Bottom of the lowest band, from local energies, in a tetragonal lattice with space group P4/nnc

A particle in the infinite continuum has H = −∇² + V, where

V = −0.4 C₁ + 0.6 C₂ + 0.2 C₃
C₁ = sin x sin z + sin y sin z
C₂ = sin x sin y
C₃ = sin 2x cos y sin 2z − cos x sin 2y sin 2z

The coordinates are the phases bᵢ·r of the cell's reciprocal basis, so ∇² = ∂x² + ∂y² + 0.75∂z², with energies in units of ħ²b₁²/2m. Reciprocal vectors G = (h, j, l) have integer entries, and |G|² = h² + j² + 0.75l². Bound the least energy E₀, which is measured from V's mean.

Bounds are rounded outwards (lower ones down, upper ones up). Percentages come from the printed numbers.

Term by term V ≥ −(0.4×2 + 0.6×1 + 0.2×2) = −1.8, and subdividing the cell proves V ≥ v = −0.64. To improve on E₀ ≥ −0.64, write H = (∇ + ∇S)†·(∇ + ∇S) + ε, with S real and periodic. Here ε = V + ∇²S − |∇S|² is the local energy of exp(−S). The first term is nonnegative and annihilates exp(−S), so min ε ≤ E₀ ≤ max ε (Barta).

Build S from C₁, C₂ and C₃. Each symmetrized wave C below has −∇²C = tC, so its coefficient in ∇Cᵢ·∇Cⱼ is that in CᵢCⱼ times (tᵢ + tⱼ − t)/2.

wave | t | size at most
C₁ | 1.75 | 2
C₂ | 2 | 1
C₃ | 8 | 2
C₄ = cos 2z | 3 | 1
C₅ = cos 2x + cos 2y | 4 | 2
C₆ = sin x sin y cos 2z | 5 | 1
C₇ = cos 2x sin y sin z + sin x cos 2y sin z | 5.75 | 2
C₈ = cos 2x cos 2z + cos 2y cos 2z | 7 | 2
C₉ = cos 2x cos 2y | 8 | 1
C₁₀ = sin 3x sin y + sin x sin 3y | 10 | 2
C₁₁ = cos 3x cos y cos z − cos x cos 3y cos z | 10.75 | 2
C₁₂ = cos 4z | 12 | 1
C₁₃ = sin x sin y cos 4z | 14 | 1
C₁₄ = cos 4x + cos 4y | 16 | 2
C₁₅ = cos 3x sin 2y sin 2z − sin 2x cos 3y sin 2z | 16 | 2
C₁₆ = cos 2x cos 4z + cos 2y cos 4z | 16 | 2
C₁₇ = cos 3x cos y cos 3z − cos x cos 3y cos 3z | 16.75 | 2
C₁₈ = sin 3x sin 3y | 18 | 1
C₁₉ = cos 4x cos 2y + cos 2x cos 4y | 20 | 2
C₂₀ = sin 3x sin y cos 4z + sin x sin 3y cos 4z | 22 | 2
C₂₁ = cos 4x cos 4z + cos 4y cos 4z | 28 | 2
C₂₂ = sin 3x sin 3y cos 4z | 30 | 1
C₂₃ = cos 4x cos 2y cos 4z + cos 2x cos 4y cos 4z | 32 | 2

C₁² = 1/2 + C₂ − (1/2) C₄ − (1/4) C₅ − C₆ + (1/4) C₈, so |∇C₁|² = 7/8 + (3/4) C₂ − (1/8) C₄ + (1/16) C₅ + (3/4) C₆ − (7/16) C₈
C₁C₂ = (1/2) C₁ − (1/2) C₇, so ∇C₁·∇C₂ = (1/2) C₁ + (1/2) C₇
C₁C₃ = −(1/4) C₁₁ + (1/4) C₁₇, so ∇C₁·∇C₃ = (1/8) C₁₁ − (7/8) C₁₇
C₂² = 1/4 − (1/4) C₅ + (1/4) C₉, so |∇C₂|² = 1/2 − (1/2) C₉
C₂C₃ = −(1/4) C₃ − (1/4) C₁₅, so ∇C₂·∇C₃ = −(1/4) C₃ + (3/4) C₁₅
C₃² = 1/4 − (1/4) C₂ + (1/8) C₅ − (1/4) C₁₀ − (1/4) C₁₂ + (1/4) C₁₃ − (1/8) C₁₄ − (1/8) C₁₆ − (1/4) C₁₈ − (1/8) C₁₉ + (1/4) C₂₀ + (1/8) C₂₁ + (1/4) C₂₂ + (1/8) C₂₃, so |∇C₃|² = 2 − (7/4) C₂ + (3/4) C₅ − (3/4) C₁₀ − (1/2) C₁₂ + (1/4) C₁₃ + (1/4) C₁₈ + (1/4) C₁₉ − (3/4) C₂₀ − (3/4) C₂₁ − (7/4) C₂₂ − C₂₃

For S = s₁C₁ + s₂C₂ + s₃C₃, ε has mean −0.875 s₁² − 0.5 s₂² − 2 s₃², and its terms include C₁ times −0.4 − 1.75 s₁ − s₁s₂, C₂ times 0.6 − 2 s₂ − 0.75 s₁² + 1.75 s₃² and C₃ times 0.2 − 8 s₃ + 0.5 s₂s₃.

The coefficients −8/35, 0.3 and 0.025 would make ∇²S cancel V. Tuned for a term-by-term estimate, S = −0.2 C₁ + 0.28 C₂ + 0.025 C₃ gives
ε = −0.07545 + 0.006 C₁ + 0.01109375 C₂ + 0.0035 C₃ + 0.005 C₄ − 0.00296875 C₅ − 0.03 C₆ + 0.056 C₇ + 0.0175 C₈ + 0.0392 C₉ + 0.00046875 C₁₀ + 0.00125 C₁₁ + 0.0003125 C₁₂ − 0.00015625 C₁₃ − 0.0105 C₁₅ − 0.00875 C₁₇ − 0.00015625 C₁₈ − 0.00015625 C₁₉ + 0.00046875 C₂₀ + 0.00046875 C₂₁ + 0.00109375 C₂₂ + 0.000625 C₂₃.
The waves add up to at most 0.30433 in size, so E₀ ≥ −0.3798.

Tuned for the true minimum, S = −0.17 C₁ + 0.26 C₂ + 0.025 C₃ gives
ε = −0.0603375 − 0.0583 C₁ + 0.05941875 C₂ + 0.00325 C₃ + 0.0036125 C₄ − 0.002275 C₅ − 0.021675 C₆ + 0.0442 C₇ + 0.01264375 C₈ + 0.0338 C₉ + 0.00046875 C₁₀ + 0.0010625 C₁₁ + 0.0003125 C₁₂ − 0.00015625 C₁₃ − 0.00975 C₁₅ − 0.0074375 C₁₇ − 0.00015625 C₁₈ − 0.00015625 C₁₉ + 0.00046875 C₂₀ + 0.00046875 C₂₁ + 0.00109375 C₂₂ + 0.000625 C₂₃.
At (π/2, π/2, π/2), ε ≈ −0.1250, and subdivision proves −0.1275 ≤ ε ≤ 0.286 everywhere.

Since min ε is concave in S, it can be maximized numerically, and then proved by subdivision. The listed waves join S in order of their terms' sizes in the last ε above. The shortfall is measured from the upper end of −0.07434 ≤ E₀ ≤ −0.07433, which Ritz's method and a Schur complement give in 478 fully symmetric functions (the ground state is positive, so it has that symmetry).

waves in S | rounded coefficients of C₁, C₂, C₃ | E₀ ≥ | relative shortfall | time
C₁, C₂ and C₃ | −0.17, 0.25, 0.025 | −0.1252 | 68% | 0.5 s
+ C₇, C₉ | −0.18, 0.27, 0.025 | −0.1011 | 36% | 1.8 s
+ C₆, C₈, C₁₅ | −0.19, 0.28, 0.024 | −0.0893 | 20% | 0.5 s
+ C₄, C₅, C₁₁, C₁₇, C₂₃ | −0.19, 0.28, 0.025 | −0.0802 | 7.9% | 0.8 s
+ C₁₀, C₁₂, C₁₃, C₁₄, C₁₆, C₁₈, C₁₉, C₂₀, C₂₁, C₂₂ | −0.19, 0.28, 0.025 | −0.0787 | 5.9% | 1.1 s

The dual of the first row minimizes the energy over densities subject only to the uncertainty relation ⟨−∇²⟩ ≥ (49/64) ⟨C₁⟩²/⟨7/8 + (3/4) C₂ − (1/8) C₄ + (1/16) C₅ + (3/4) C₆ − (7/16) C₈⟩ and those for other mixtures of C₁, C₂ and C₃. These means are uncertified:

mean of | relaxed density | ground state
C₁ | 0.22 | 0.14
C₂ | −0.20 | −0.12
C₃ | 0 | −0.014
−∇² | 0.081 | 0.060

Second-order perturbation theory gives −0.4²×(1/2)/1.75 − 0.6²×(1/4)/2 − 0.2²×(1/4)/8 ≈ −0.09196, which is provably too low, by about 24% of |E₀|.